How low can the lattice energy of rigid-ion CsRbF₂ be, over all crystal structures?

Ions are modelled as classical hard spheres with central point charges: Cs⁺ of radius 1.7 Å, Rb⁺ of radius 1.5 Å and F⁻ of radius 1.35 Å. Two ions that don't overlap have the energy Z_i Z_j/r, with r in Å, so the unit is e²/(4πε₀ Å), about 14.4 eV. The radii only define a model, which needn't reproduce a real compound. Bound E₀, the infimum of the Ewald energy per formula unit over all periodic arrangements with the composition CsRbF₂, at any density and with any cell.

Bounds are rounded outwards (lower ones down, upper ones up), and the separate crystals' energies up. Gaps come from the printed bounds, as does the final percentage saved, which is rounded up.

Onsager spreads each charge over its ion's surface. By Newton's theorem no pair energy changes, and the total with the self-energies Z²/(2R) is a nonnegative field energy. So E₀ ≥ −(1/1.7 + 1/1.5 + 2/1.35)/2 ≈ −(0.5882 + 0.6667 + 1.4815)/2 ≥ −1.369. Shells of like sign may overlap, since that only lowers their repulsion. So the cations' shells can grow by δ if the anions' shrink by δ. The best δ solves 1/(1.7 + δ)² + 1/(1.5 + δ)² = 2/(1.35 − δ)², and δ = −0.12 gives E₀ ≥ −(1/1.58 + 1/1.38 + 2/1.47)/2 ≈ −(0.63291 + 0.72464 + 1.36054)/2 ≥ −1.360.

The contact distances are Cs–Cs 3.4, Cs–Rb 3.2, Cs–F 3.05, Rb–Rb 3, Rb–F 2.85, F–F 2.7, and the radius ratios are 1.26 and 1.11. Each structure type (or its antitype) below has its free parameters tuned within a range and is shrunk until ions touch. Only the nearest shells are listed.
type | F around Cs | F around Rb | touching, to 0.5% | volume (Å³) | E, at most
α-NaFeO₂ (c/a = 4.95) | 6 at 3.05, 2 at 4.98 | 6 at 2.86, 6 at 5.05 | Cs–F, Rb–F | 103 | −1.1804
γ-LiFeO₂ (c/a = 1.94) | 6 at 3.05, 8 at 5.18 | 2 at 2.86, 4 at 3.05 | Cs–F, Rb–F | 110 | −1.1582
chalcopyrite (c/a = 1.94) | 4 at 3.05, 8 at 5.50–5.53 | 4 at 2.85, 8 at 5.61–5.64 | Cs–F, Rb–F | 157 | −1.1114
The first is R-3m (hexagonal axes) with a = 4.161 and c/a = 4.946, Cs at (0, 0, 0), Rb at (0, 0, 1/2), F at (0, 0, 0.242). Separate crystals, CsF (CsCl type, −0.57792) + RbF (CsCl type, −0.61848), give −1.1964, which is lower.
The α-NaFeO₂ type lies 0.1796 above the better smearing bound. No shells overlap in it, so all of that is field energy.

More generally, replace each pair energy by a smooth h_ij(r) that is no larger beyond contact. If the matrix of Fourier transforms ĥ_ij(k) is positive semidefinite, the sum of h over all pairs and self-pairs is a sum of squares over k, so E₀ ≥ −[h_CsCs(0) + h_RbRb(0) + 2h_FF(0)]/2. A semidefinite program takes h_ij as a Gaussian-smoothed pair energy plus a polynomial in r² times a Gaussian, and interval arithmetic verifies it. Its dual is the relaxed optimum, a set of neighbour shells (uncertified, and counted only above 0.02 neighbours) that no crystal need have. Gaps are relative to the best lattice energy found.
method | F touching Cs | F touching Rb | h_CsCs(0), h_RbRb(0), h_FF(0) | lower bound | gap | seconds (per Gaussian width)
ionic radii | – | – | 0.588, 0.667, 0.741 | −1.369 | 14% | –
shifted radii | – | – | 0.6329, 0.7246, 0.6803 | −1.360 | 14% | –
degree 3 | 7.29 | 8.78 | 0.580732, 0.652726, 0.617872 | −1.2347 | 3.2% | 1.5
degree 7 | 6.96 | 7.97 | 0.5667, 0.6465, 0.6085 | −1.2151 | 1.6% | 1.4
degree 15 | 6.87 | 7.8 | 0.5644, 0.6460, 0.6073 | −1.2125 | 1.3% | 2.5
degree 23 | 6.87 | 7.8 | 0.5644, 0.6460, 0.6072 | −1.2124 | 1.3% | 7.4
So −1.2124 ≤ E₀ ≤ −1.1964.

nearest shells | relaxed optimum | α-NaFeO₂ type
Cs around Cs | 1.87 at 4.11, 9.03 at 5.85 | 6 at 4.16, 6 at 7.21
Rb around Cs | 7.2 at 3.85, 4.26 at 5.62 | 6 at 4.19, 6 at 5.90
F around Cs | 6.87 at 3.05, 19.9 at 5.77 | 6 at 3.05, 2 at 4.98
Rb around Rb | 4.02 at 3.58, 10.2 at 5.39 | 6 at 4.16, 6 at 7.21
F around Rb | 7.8 at 2.85, 22.5 at 5.53 | 6 at 2.86, 6 at 5.05
F around F | 10.3 at 3.82, 13.4 at 5.60 | 3 at 3.92, 6 at 4.16
Without the hard cores between like charges, the gap grows by less than a hundredth of itself.

So forming CsRbF₂ from the separate crystals above can save at most 1.4% of their lattice energy.